23 + 1 unequal charges on the sphere S³ with the Yukawa repulsion exp(−2r)/r

24 classical particles lie on the unit sphere in ℝ⁴: 23 of kind A with charge q = 1 and 1 of kind B with charge q = 4. A pair at chord distance r has the energy qq′ times exp(−2r)/r. Enclose the lowest total energy E₀.

Bounds are rounded outwards (lower ones down, upper ones up). Unless stated otherwise, gaps come from the printed bounds, and shares of the gap are rounded so that they add up.

Write exp(−2r)/r as f(t), with t = x·y = 1 − r²/2. The zonal polynomials of S³ are P₁ = t, P₂ = (4t² − 1)/3, P₃ = 2t³ − t, P₄ = (16t⁴ − 12t² + 1)/5, … By the addition theorem, Σ_ij z_i z_j P_k(t_ij) ≥ 0 for any weights z.

First take z = q. Then any h = Σ c_k P_k ≤ f with c₁, c₂, … ≥ 0 gives E₀ ≥ [729c₀ − 39h(1)]/2, as Σq = 27 and Σq² = 39. That is the Delsarte–Yudin problem for M = 243/13 ≈ 18.692 equal particles. If their low multipoles vanished, a particle's partners would have Σ t^j = M⟨t^j⟩ − 1, with the uniform average ⟨t^j⟩, that is −1, 3.6731, −1, 1.3365, −1, … The best h of degree m touches f at the nodes t of their Gauss or Radau rule, with weights w, and proves 19.5 Σ w f. The table uses the unrounded t and w.
m | t (w) | f(t) | lower bound
1 | −0.057 (17.69) | 0.03758 | 12.96
2 | −1 (3.3), 0.160 (14.39) | 0.009158, 0.05776 | 16.79
3 | −0.565 (7.82), 0.346 (9.88) | 0.01643, 0.08871 | 19.58
4 | −1 (0.86), −0.429 (8.16), 0.388 (8.67) | 0.009158, 0.02011, 0.09899 | 20.08

A single h touches f at the same t for all pairs, whatever their charges. Instead give pairs of the kinds a and b their own h_ab = c_ab + Σ G_k[a, b] P_k ≤ f. If the matrices G_k are positive semidefinite, each multipole term T_k = ½ Σ_ij q_i q_j G_k[a_i, a_j] P_k(t_ij) is nonnegative, and E is a constant plus Σ_pairs qq′(f − h_ab) + Σ T_k. A certificate of degree 4, checked in interval arithmetic, is
h_AA = 0.08328 + 0.1668 P₁ + 0.1553 P₂ + 0.0979 P₃ + 0.0352 P₄
h_AB = 0.06981 + 0.1206 P₁ + 0.0884 P₂ + 0.0358 P₃ + 0.0035 P₄
The lone B has no pair of its own, and G_k[B, B] = 0.0872, 0.0504, 0.0131, 0.0004. The G_k pass an exact positivity test, with determinants 6.0×10⁻⁷, 1.3×10⁻⁵, 8.5×10⁻⁷, 1.8×10⁻⁶. The constant is qq′c_ab for each pair, less ½q² Σ_k G_k[a, a] for each particle:
E₀ ≥ 253 × 0.08328 + 92 × 0.06981 − 11.5 × 0.4552 − 8 × 0.1511 = 21.04876.

Semidefinite programs give the best certificates. The middle columns are the dual optimum's nearest shell with at least 0.05 partners, as t (partners), and are uncertified.
degree | A around A | A around B | lower bound | seconds
1 | −0.027 (22) | −0.134 (23) | 13.05 | 0.08
2 | 0.205 (17.78) | 0.036 (19.22) | 17.03 | 0.1
4 | 0.477 (9.65) | 0.185 (14.32) | 21.058 | 0.2
5 | 0.502 (8.62) | 0.248 (12.28) | 21.355 | 0.3
6 | 0.502 (8.62) | 0.248 (12.28) | 21.355 | 0.3
10 | 0.505 (8.44) | 0.252 (12.16) | 21.376 | 0.5
18 | 0.505 (8.44) | 0.252 (12.16) | 21.376 | 0.9

The best of 800 numerical descents has its nearest pairs in these ranges (up to four in a row).
pairs | t (partners) | energy of all such pairs
A around A | 0.59 to 0.35 (8.17), 0.28 to 0.22 (0.78), 0.05 to 0.04 (0.52), −0.03 to −0.56 (9.91) | 17.238
A around B | 0.3 to 0.24 (12), −0.45 to −0.53 (10), −1 (1) | 4.244
So 21.376 ≤ E₀ ≤ 21.482. Relative to the correlation energy (the 21.37 saved over random positions), the gap is 6.6% with a single h of degree 4, and with matrices 39% at degree 1, 21% at 2, 2.0% at 4, 0.59% at 5, 0.59% at 6, 0.50% at 10 and 0.50% at 18.

From unrounded values, the last gap comes from f − h on AA pairs (57%), T₅ (16%), T₉ (13%), T₄ (9%) and other terms, each no larger (5% in all). In the degree-18 certificate, the top eigenvectors of G₁, G₂, …, times the charges, weight a B 2.78, 2.1, 1.22, 0.13, −0.95 times as much as an A, against the charge ratio 4.